Quantum free energy of a Mexican hat at T = 1/2

With ħ and Boltzmann's constant 1, H = (p_x² + p_y²)/2 + V on the whole plane, and V = −4x² − 4y² + (x² + y²)². Bound F = −T ln Z, where Z = tr e^(−H/T).

Bounds are rounded outwards (lower ones down, upper ones up), and the gaps between them come from the printed numbers, unless stated otherwise.

Expanded, V = x⁴ + 2x²y² + y⁴ − 4x² − 4y².

Take a Gaussian state centred at (1, 7/25) with covariances [9/50, −3/50; −3/50, 2/5] in position and [3/2, 1/6; 1/6, 5/6] in momentum. By Wick, ⟨x⁴⟩ ≈ 2.1772, ⟨x²y²⟩ ≈ 0.5045, ⟨y⁴⟩ ≈ 0.6743, ⟨x²⟩ ≈ 1.1800 and ⟨y²⟩ ≈ 0.4784, so ⟨H⟩ ≈ 1.1667 + 2.1772 + 1.0090 + 0.6743 − 4.7200 − 1.9136 ≈ −1.6064. The covariances' product has eigenvalues (n + ½)² = 19/75, 33/100, and those Bose occupations give the entropy S = Σ[(n + 1)ln(n + 1) − n ln n] ≈ 0.2929. Any state has ⟨H⟩ − TS ≥ F (Gibbs–Bogoliubov), so F ≤ −1.7528.

Oscillator states |n,m⟩ of frequencies 5/4 and 5/4 have ⟨H⟩ = (24/25)n² + (32/25)nm + (24/25)m² − (39/40)n − (39/40)m − 259/200, whose lowest values are −1.310, −1.310, −1.295, −0.045, 0.595, 0.595. By Peierls's inequality their Boltzmann factors sum to at most Z, so all those with n, m ≤ 17 together give F ≤ −1.8748.

From below, V = (2/7)x² + (2/7)y² − 225/49 + P with P = (x² + y² − 15/7)² ≥ 0. Dropping P lowers every level, and leaves a harmonic well with floor −225/49 and ω² = 4/7, 4/7. The floor plus Σ T ln(2 sinh(ω/2T)), about −4.59184 + 0.25341 + 0.25341, gives F ≥ −4.0851.

Golden–Thompson, tr e^(A+B) ≤ tr e^A e^B, puts F above its classical value: Z ≤ (T/2π) ∫e^(−V/T). The first factor is 0.07958, and interval arithmetic puts the integral at most 11740.2, so F ≥ −3.4199.

Jensen's inequality for paths about their centroid (Feynman–Hibbs) smears V with variance 1/(12T) = 1/6 into x⁴ + 2x²y² + y⁴ − (8/3)x² − (8/3)y² − 10/9. The same formula then bounds Z from below, with an integral of at least 1266.9, so F ≤ −2.3066.

Another split, picked for its gap in a larger basis, is V = 3x² + 3y² − 49/4 + P with P = (x² + y² − 7/2)². Now keep P, and let Π project on the harmonic well's states of few quanta. The levels of ΠHΠ bound F from above. Replacing P by the smaller PΠ(ΠPΠ)⁻¹ΠP (Bazley–Fox) bounds it from below, and changes only finitely many harmonic levels, so the rest sum exactly. Gaps are relative to the estimated mean energy above V's minimum, Δ ≈ 2.03.
quanta | states | F ≥ | F ≤ | gap/Δ | time
1 | 3 | −5.648 | −0.467 | 255% | <0.01 s
2 | 6 | −3.911 | −1.779 | 105% | <0.01 s
4 | 15 | −2.627 | −2.482 | 7.1% | <0.01 s
6 | 28 | −2.590 | −2.552 | 1.9% | <0.01 s
8 | 45 | −2.5799 | −2.5749 | 0.25% | <0.01 s
12 | 91 | −2.57899 | −2.57882 | 0.0084% | 0.03 s
16 | 153 | −2.578951 | −2.578939 | 0.00059% | 0.05 s
22 | 276 | −2.5789482 | −2.5789480 | 9.9×10⁻⁶% | 0.2 s
With 15 states the first levels lie in [−2.27, −2.24], [−1.88, −1.56], [−1.88, −1.56], [−0.82, −0.71], [−0.82, −0.71], [0.10, 1.10]. With the first split, 45 states would leave an unrounded gap of 15% of Δ. That split's harmonic bound beats the first row's lower bound.

These are the bounds on F over a range of temperatures, with each simple method's parameters chosen anew.
T | harmonic: F ≥ | classical: F ≥ | 276 states | Gaussian: F ≤ | Peierls: F ≤ | Hibbs: F ≤
1 | −4.980 | −3.878 | [−3.332, −3.331] | −2.261 | −2.610 | −3.258
1/2 | −4.086 | −3.420 | [−2.579, −2.578] | −1.752 | −1.874 | −2.306
1/4 | −3.816 | −3.451 | [−2.328, −2.327] | −1.717 | −1.719 | −1.664
1/8 | −3.759 | −3.596 | [−2.267, −2.266] | −1.716 | −1.718 | −1.121